Pairing of 4 active protons in orbits of a spherical Nilsson potential: quasi-spin bounds

Above a frozen core, the model keeps six levels (0g7/2, 1d5/2, 0h11/2, 1d3/2, 2s1/2, 0h9/2) at ε = 0, 0.6, 2, 3, 3.3, 7.3 MeV, with room for Ω = 4, 3, 6, 2, 1, 5 time-reversed pairs. All 4 protons are paired (seniority 0). With p_j pairs in level j, and S₊ = Σ S_j₊ creating a pair in any state,
H = 1.2 p₂ + 4 p₃ + 6 p₄ + 6.6 p₅ + 14.6 p₆ − G S₊S₋, G = 0.4 MeV.
Bound the lowest energy E in this sector.

Bounds are rounded outwards (lower ones down, upper ones up), and the terms that go into them to the safe side. Gaps come from the printed numbers, unless stated otherwise.

The levels are quasi-spins 2, 3/2, 3, 1, 1/2, 5/2, with S_j₊S_j₋ = p_j(Ω_j − p_j + 1). The Fermi sea p = (2, 0, 0, 0, 0, 0) gives E ≤ 0 − 0.4·(2·3) = −2.4. The total quasi-spin is ≤ 21/2, so its Casimir gives S₊S₋ ≤ 2·20 = 40 and E ≥ 0 − 0.4·40 = −16. The state φ that attains 40 fills each level to 2/21, and has energy (2/21)·119.2 − 16 ≤ −4.64.

Schur complement. The state φ draws 2 of 21 places without replacement, so its energy variance is (2·19/20)·[1281.68/21 − (119.2/21)²] ≤ 54.746. Orthogonal to φ the quasi-spin is ≤ 19/2, so S₊S₋ ≤ 1·19 and H ≥ 0 − 0.4·19 = −7.6. With φ's energy rounded down, the lower root of (−4.648 − E)(−7.6 − E) = 54.746 gives E ≥ −13.67.

Two-level pieces. Write H as a sum of five pieces, each with one step of the spectrum and a share of G, so that E is at least the sum of their minima. With q pairs above level k, a piece is tridiagonal in q, for two quasi-spins that Perron–Frobenius makes maximal.
k | piece | quasi-spins | q | lowest ≥
1 | 1.2 q − 0.072 S₊S₋ | 2, 17/2 | 0 to 2 | −1.349
2 | 2.8 q − 0.156 S₊S₋ | 7/2, 7 | 0 to 2 | −3.642
3 | 2 q − 0.064 S₊S₋ | 13/2, 4 | 0 to 2 | −1.868
4 | 0.6 q − 0.012 S₊S₋ | 15/2, 3 | 0 to 2 | −0.371
5 | 8 q − 0.096 S₊S₋ | 8, 5/2 | 0 to 2 | −3.035
Piece 1 has diagonal (−0.432, −0.312, 0.096) and off-diagonal −0.072·(√102, √128). Shifted by 1.349, its pivots are 0.917, 0.460, 0.0037 > 0.
Piece 2 has diagonal (−1.872, −0.476, 1.544) and off-diagonal −0.156·(√168, √182). Shifted by 3.642, its pivots are 1.77, 0.856, 0.013 > 0.
Piece 3 has diagonal (−1.536, 0.656, 3.104) and off-diagonal −0.064·(√192, √182). Shifted by 1.868, its pivots are 0.332, 0.155, 0.17 > 0.
Summing all five, E ≥ −10.27.

Cooper pairs as bosons. Since p_j ≥ S_j₊S_j₋/Ω_j, Cauchy–Schwarz shows that each pair has at least the energy z, for any z < 0 with G Σ Ω_j/(2ε_j − z) ≤ 1. At z = −4.926 that sum is 0.4·(4/4.926 + 3/6.126 + 6/8.926 + 2/10.926 + 1/11.526 + 5/19.526) < 1, so E ≥ 2·(−4.926) ≥ −9.86.

Barta. No off-diagonal element of H is positive, so E is at least the least local energy Hψ/ψ of any ψ > 0. With the amplitude Π x_j^p_j on each placement of the 2 pairs, Hψ/ψ = Σ 2ε_j p_j − G[2 + (Σ p_j/x_j)(Σ (Ω_j − p_j) x_j)]. For x = 1, 0.8041, 0.5518, 0.4508, 0.4273, 0.2523, the five lowest of the 20 fillings p and the highest are
(0, 0, 2, 0, 0, 0): 8 − 0.4·(2 + 3.6246·11.2099) ≥ −9.053
(0, 0, 0, 2, 0, 0): 12 − 0.4·(2 + 4.43656·11.4119) ≥ −9.052
(0, 0, 0, 1, 1, 0): 12.6 − 0.4·(2 + 4.5586·11.4354) ≥ −9.052
(2, 0, 0, 0, 0, 0): 0 − 0.4·(2 + 2·10.3135) ≥ −9.051
(0, 2, 0, 0, 0, 0): 2.4 − 0.4·(2 + 2.4873·10.7053) ≥ −9.051
(1, 0, 0, 0, 0, 1): 14.6 − 0.4·(2 + 4.9636·11.0612) ≥ −8.162
So E ≥ −9.053.

The projected BCS state (S₁₊ + 0.81 S₂₊ + 0.55 S₃₊ + 0.45 S₄₊ + 0.42 S₅₊ + 0.24 S₆₊)²|0⟩/2! has a squared norm of about 34.4, the t² coefficient of (1 + t)⁴ (1 + 0.6561 t)³ (1 + 0.3025 t)⁶ (1 + 0.2025 t)² (1 + 0.1764 t) (1 + 0.0576 t)⁵. It has ⟨p⟩ ≈ 0.889, 0.457, 0.440, 0.0993, 0.0434, 0.0719 and, from unrounded values, Σ 2ε_j⟨p_j⟩ ≤ 4.23963 and ⟨S₊S₋⟩ ≥ 32.94454, so E ≤ 4.23963 − 0.4·32.94454 ≤ −8.9381. Barta's least and greatest local energies Hψ/ψ for a converged ψ > 0 (20 components, 10 ms) give −8.9394 ≤ E ≤ −8.9393, with ⟨p⟩ ≈ 0.888, 0.455, 0.441, 0.0978, 0.0439, 0.0745. That upper bound is a gain of 6.5393 MeV on the sea, of which this projected state misses 0.018%.

The column G = 0.4 gives the gap from each lower bound above to −8.9393, as a share of that gain. The other two use their own gains, and retuned, unrounded bounds.
method | G = 0.1 | G = 0.4 | G = 1.6 | time
Casimir | 740% | 108% | 22% | <1 ms
Schur | 1234% | 72% | 1.8% | <1 ms
two-level pieces | 109% | 20% | 1.5% | 90 ms
bosons | 65% | 14% | 7.3% | 0.1 s
Barta | 16% | 1.7% | 0.13% | 30 ms